A moment bootstrap for the Emery model on the Cu₂O₃ ladder

Spin-½ holes move on an infinite one-dimensional lattice with sites A, B, C, D and E in each cell. A and B are copper, and the rest oxygen. Each cell's bonds, with the far end's cell offset in brackets, are of two types:
  α (Cu–O): A–C, B–D, C–A(1), D–B(1)
  β (Cu–O): A–E, B–E
Coordination numbers are 3 for A and B, and 2 for C, D and E.

  H = Σ_bonds [−t T_ij + V n_i n_j] + Σ_sites [U d_i + ε n_i],

with T_ij = Σ_σ (c†_iσ c_jσ + h.c.), n_i = n_i↑ + n_i↓ and d_i = n_i↑ n_i↓. Here t = 1 and V = 0.5; U = 8, ε = 0 on A and B; U = 4, ε = 3 on C, D and E. There are n = 3/5 holes per site, or 3 per cell, and e is the ground-state energy per site. Which families of operators raise the lower bound on e most?

Bounds on e are rounded outwards (lower ones down, upper ones up). Gaps and percentages come from the rounded bounds.

For any operators O_a, the matrix ⟨O_a† O_b⟩ is positive semidefinite. The expectation values (moments) of a ground state averaged over the symmetries of H obey this. So the least energy of all symmetric moments that do, and that have the given density, is a lower bound, which a sum of squares certifies. Sites are named by position, so B1 is site B of cell 1. The equations of motion
  [c↑(A1), H] = −[c↑(C0) + c↑(C1) + c↑(E1)] + 8 n↓(A1) c↑(A1) + 0.5 [n(C0) + n(C1) + n(E1)] c↑(A1),
  [c↑(C0), H] = −[c↑(A0) + c↑(A1)] + 3 c↑(C0) + 4 n↓(C0) c↑(C0) + 0.5 [n(A0) + n(A1)] c↑(C0),
  [c↑(E0), H] = −[c↑(A0) + c↑(B0)] + 3 c↑(E0) + 4 n↓(E0) c↑(E0) + 0.5 [n(A0) + n(B0)] c↑(E0)
suggest which O to try.

Positive density matrices on single bonds, kept throughout, give e ≥ −0.2117. At that optimum the amplitudes g = ⟨c†_i↑ c_j↑⟩ around site A have Σg² = 3 × 0.2866² ≈ 0.246, about at Pauli's limit ⟨n↑⟩(1 − ⟨n↑⟩) = 0.426 × 0.574 ≈ 0.245. Operators are taken from windows: those of radius 0 to 3, counted in bonds, around the sites A0 C0 hold 2, 5, 9 and 15 sites. Taking as O every c_i and c†_i in the largest window gives −0.1293. That optimum has Σg² = 2 × 0.237² + 0.238² ≈ 0.169. The site is empty, spin up, spin down or doubly occupied with probabilities 0.137, 0.4165, 0.4165 and 0.030, for which Cauchy–Schwarz allows 0.4165(√0.137 + √0.030)² ≈ 0.123, so no state has these moments. Adding b_iσ = (2n_i,−σ − 1)c_iσ gives 0.0325. With windows of radius 0, 1, 2 and 3 this bound is −0.2117, −0.0238, 0.0235 and 0.0325.

Upper bounds come from trial states. Uncorrelated sites, filled at random so as to minimize just the on-site terms, have energy 0.8. A Hartree–Fock state in a doubled cell (local spins up to 0.36, hardly any net spin) gives e ≤ 0.3474. Matrix-product states of bond dimension 16, 40 and 100 give e ≤ 0.2337, 0.2111 and 0.2062. A gap is the distance from a lower bound to 0.2062, relative to the energy 0.8 − 0.2062 = 0.5938 gained over the uncorrelated sites.

Each round now tries every remaining family and keeps the best. One-site operators fill the window of radius 3, and the others that of radius 2, which has 8 bonds. Here a pair i, j is a bond; l is two bonds from i; ñ_i = n_i − 1; S is the spin. Adjoints and all spin components are included. The 3-site ρ is the density matrix of the sites A0 B0 E0, A0 C0 E0, A0 C0 A1 and C0 A1 C1. A ground state also has ⟨[H, O]⟩ = 0, which is tried for number-conserving O of low degree whose equation needs no new moments. Trials above a size limit were skipped. Each entry is the rise of the rounded lower bound, in percent of the distance 0.1737 from 0.0325 to the upper bound, and 0 stands for anything under 0.05.
family | new moments at first | round 1 | round 2 | round 3 | round 4 | round 5
{n_i, n_i², S_i, c†_i c_j} | 281 | 27.9 | 8.5 | 0 | 0 | not tried
{c_i c_i, c_i c_j} | 93 | 9.0 | 0 | 0 | 0 | not tried
ñ_i c_j | 200 | 38.3 | 22.6 | kept | kept | kept
S_i c_j | 244 | 44.3 | kept | kept | kept | kept
c†_i c_j c_j | 199 | 0.7 | 1.4 | 2.4 | 1.2 | kept
S_i S_j | 44 | 0 | 0 | 0 | 0 | 0
S_i b_j | 244 | 21.5 | 5.0 | 4.1 | kept | kept
c†_i c_l | 87 | 0 | 0 | 0 | 0 | not tried
c_i c_l | 49 | 0 | 0 | 0 | 0 | not tried
S_i c_l | 324 | 5.6 | 1.8 | 2.0 | not tried | not tried
3-site ρ | 215 | 29.4 | 14.1 | 2.0 | 1.1 | not tried
⟨[H, O]⟩ = 0 | 0 | no equations | no equations | 0.6 | 0.2 | 0.3
Most of what {n_i, n_i², S_i, c†_i c_j} offered in round 1 is also supplied by S_i c_j. Most of what S_i b_j offered in round 1 is also supplied by S_i c_j.

In the ladder each row adds to those above it. The last columns are some uncertified means at one optimum. Sums and limits use their unrounded values.
added | moments | largest matrix | seconds for this solve alone | lower bound | gap | d_i on A and B | n_i on C and D | T_ij on α | T_ij on β | S_i·S_j on β | Σg² | its Cauchy–Schwarz limit
bonds only | 26 | 4 | <0.1 | −0.2117 | 70% | 0.066 | 0.432 | 1.146 | 1.146 | −0.145 | 0.246 | 0.186
c_i | 52 | 15 | <0.1 | −0.1293 | 57% | 0.030 | 0.402 | 0.949 | 0.952 | −0.193 | 0.169 | 0.123
b_i | 116 | 30 | <0.1 | 0.0325 | 29% | 0.038 | 0.418 | 0.852 | 0.852 | −0.129 | 0.136 | 0.145
S_i c_j | 360 | 46 | 0.2 | 0.1094 | 16% | 0.067 | 0.411 | 0.835 | 0.835 | −0.120 | 0.131 | 0.177
ñ_i c_j | 641 | 62 | 0.5 | 0.1486 | 9.7% | 0.068 | 0.396 | 0.806 | 0.804 | −0.118 | 0.122 | 0.168
S_i b_j | 1116 | 78 | 1 | 0.1557 | 8.5% | 0.069 | 0.397 | 0.807 | 0.800 | −0.118 | 0.121 | 0.169
c†_i c_j c_j | 1562 | 94 | 3 | 0.1578 | 8.2% | 0.069 | 0.396 | 0.805 | 0.798 | −0.118 | 0.121 | 0.168
⟨[H, O]⟩ = 0 | 1562 | 94 | 3 | 0.1584 | 8.0% | 0.070 | 0.394 | 0.806 | 0.796 | −0.117 | 0.121 | 0.168

From the bound 0.1584 after round 5, leaving out c_i costs 0.0700; b_i costs 0.0604; ñ_i c_j costs 0.0392; S_i c_j costs 0.0305; S_i b_j costs 0.0035; c†_i c_j c_j costs 0.0023; ⟨[H, O]⟩ = 0 costs 0.0006.

The gap 0.0478 of the best bound splits among the terms of H by the difference of their uncertified means:
term | coefficient per site | mean in the bound | in the best trial state | part of the gap
d_i on A and B | 3.2 | 0.0705 | 0.0681 | −0.008
d_i on C and D | 1.6 | 0.01168 | 0.01172 | 0.00006
n_i on C and D | 1.2 | 0.3943 | 0.3690 | −0.030
d_i on E | 0.8 | 0.0104 | 0.0155 | 0.004
n_i on E | 0.6 | 0.3809 | 0.4261 | 0.027
T_ij on α bonds | −0.8 | 0.8055 | 0.7398 | 0.053
n_i n_j on α bonds | 0.4 | 0.2825 | 0.2798 | −0.001
T_ij on β bonds | −0.4 | 0.7960 | 0.8153 | −0.008
n_i n_j on β bonds | 0.2 | 0.2703 | 0.3241 | 0.011

Result: 0.1584 ≤ e ≤ 0.2062, a gap of 8.0%. The best mean-field energy found, 0.3474, is too high by 0.1412 to 0.1890.